The best order of 6 unequal ions in a linear harmonic trap

6 classical particles move on the x axis: 3 of kind A (charge q = 2, trap energy 0.5x²), 2 of kind B (charge q = 2, trap energy x²) and 1 of kind C (charge q = 3, trap energy 0.5x²). A pair at distance r adds qq′/r. Find the order in the ground state, and enclose its energy E₀.

Bounds, including the cost of other orders, are rounded outwards (lower ones down, upper ones up), and the closest rival's energy down and its slack up. Percentages come from the printed bounds.

Clusters first. Write each trap energy as kx²/2. The k total 8, so Lagrange's identity bounds the trap energy below by Σ_pairs kk′r²/16, and each pair can be minimized alone.
pair | number | energy | best r | minimum
AA | 3 | (1/16)r² + 4/r | 3.175 | 1.8899
AB | 6 | (1/8)r² + 4/r | 2.52 | 2.3811
AC | 3 | (1/16)r² + 6/r | 3.634 | 2.4764
BB | 1 | (1/4)r² + 4/r | 2 | 3.0000
BC | 2 | (1/8)r² + 6/r | 2.884 | 3.1201
So E₀ ≥ 36.62. The sum of a triple's three such pair energies has the minimum (certified as below) AAA 6.326 (×1), ABA 6.962 (×6), AAC 7.503 (×3), ABB 8.362 (×3), ABC 8.261 (×6), BBC 9.843 (×1). Each pair lies in 4 triples, and dividing the total by 4 gives E₀ ≥ 38.77. The 15 clusters of 4, divided by 6, give 41.24. The 6 clusters of 5, divided by 4, give 43.42.

In a fixed order each pair energy is convex in x′ − x, so it lies above its tangent at trial positions, a constant force qq′/r². The particles then decouple. With G the net force on one from the others, minimizing kx²/2 − Gx gives E ≥ E_trial − Σ (kx − G)²/(2k) for that whole order. Take AABBAC at −3.2, −1.8, −0.6, 0.5, 1.8, 3.5. For each later particle, a row gives the distance, the pair energy and the force on that particle.
A₁ | 1.4, 2.857, 2.041 | 2.6, 1.538, 0.592 | 3.7, 1.081, 0.292 | 5, 0.8, 0.16 | 6.7, 0.896, 0.134
A₂ | 1.2, 3.333, 2.778 | 2.3, 1.739, 0.756 | 3.6, 1.111, 0.309 | 5.3, 1.132, 0.214
B₃ | 1.1, 3.636, 3.306 | 2.4, 1.667, 0.694 | 4.1, 1.463, 0.357
B₄ | 1.3, 3.077, 2.367 | 3, 2, 0.667
A₅ | 1.7, 3.529, 2.076
particle | G | kx | slack
A₁ | −3.219 | −3.2 | 0.00018
A₂ | −2.016 | −1.8 | 0.023
B₃ | −0.987 | −1.2 | 0.011
B₄ | 1.32 | 1 | 0.026
A₅ | 1.454 | 1.8 | 0.060
C₆ | 3.448 | 3.5 | 0.0014
The rows' pair energies sum to 7.172 + 7.315 + 6.766 + 5.077 + 3.529, and the trap adds 15.095. The minimum for AABBAC is therefore in [44.83, 44.96].

trial for AABBAC | lower | upper | gap/E₀
equal spacing 1.3 from −3.25, matched to the equilibrium | 40.2 | 45.5 | 12%
equilibrium rounded to 0.1 | 44.83 | 44.96 | 0.29%
equilibrium rounded to 0.01 | 44.9389 | 44.9404 | 0.0033%
equilibrium rounded to 0.001 | 44.940249 | 44.940275 | 5.8×10⁻⁵%
Measured from the final upper bound, the cluster bounds leave 19%, 14%, 8.2% and 3.4%.

The closest rival, AAABBC, taken at −3.4, −2.1, −0.9, 0.2, 1.4, 3.2, has the unbalanced forces −0.2269, 0.3928, −0.1011, 0.5261, −0.6178, 0.0268, so it can't go below its energy less its slack, 45.893 − 0.273 = 45.62. Certifying all 30 orders (up to reflection) at their equilibria, in interval arithmetic, took 0.06 s. The table has the lowest 14 and the highest two.
rank | order | spacings | E, at least
1 | AABBAC | 1.39, 1.23, 1.10, 1.24, 1.71 | 44.940271
2 | AAABBC | 1.36, 1.17, 1.11, 1.12, 1.83 | 45.861
3 | ABBAAC | 1.51, 1.11, 1.10, 1.18, 1.67 | 46.03
4 | AABABC | 1.38, 1.22, 1.08, 1.09, 1.81 | 46.12
5 | ABABAC | 1.49, 1.07, 1.08, 1.23, 1.70 | 46.20
6 | AABBCA | 1.39, 1.23, 1.10, 1.44, 1.54 | 46.34
7 | ABAABC | 1.47, 1.06, 1.07, 1.07, 1.80 | 47.48
8 | ABBACA | 1.51, 1.11, 1.10, 1.38, 1.50 | 47.50
9 | ABABCA | 1.48, 1.07, 1.08, 1.43, 1.52 | 47.63
10 | AACBBA | 1.34, 1.33, 1.27, 1.11, 1.50 | 48.17
11 | AABCBA | 1.37, 1.22, 1.24, 1.22, 1.48 | 48.54
12 | BABAAC | 1.10, 1.11, 1.10, 1.17, 1.66 | 48.59
13 | BAABAC | 1.08, 1.08, 1.06, 1.22, 1.69 | 48.85
14 | BBAAAC | 1.16, 1.04, 1.08, 1.16, 1.65 | 49.33
29 | BAAACB | 1.05, 1.04, 1.04, 1.23, 1.18 | 55.21
30 | BAACAB | 1.04, 1.05, 1.20, 1.20, 1.04 | 55.70
The first equilibrium's energy is at most 44.940272. So 44.940271 ≤ E₀ ≤ 44.940272, and the ground state is AABBAC. Any inequivalent order costs at least 0.92 more, about 2.0% of E₀.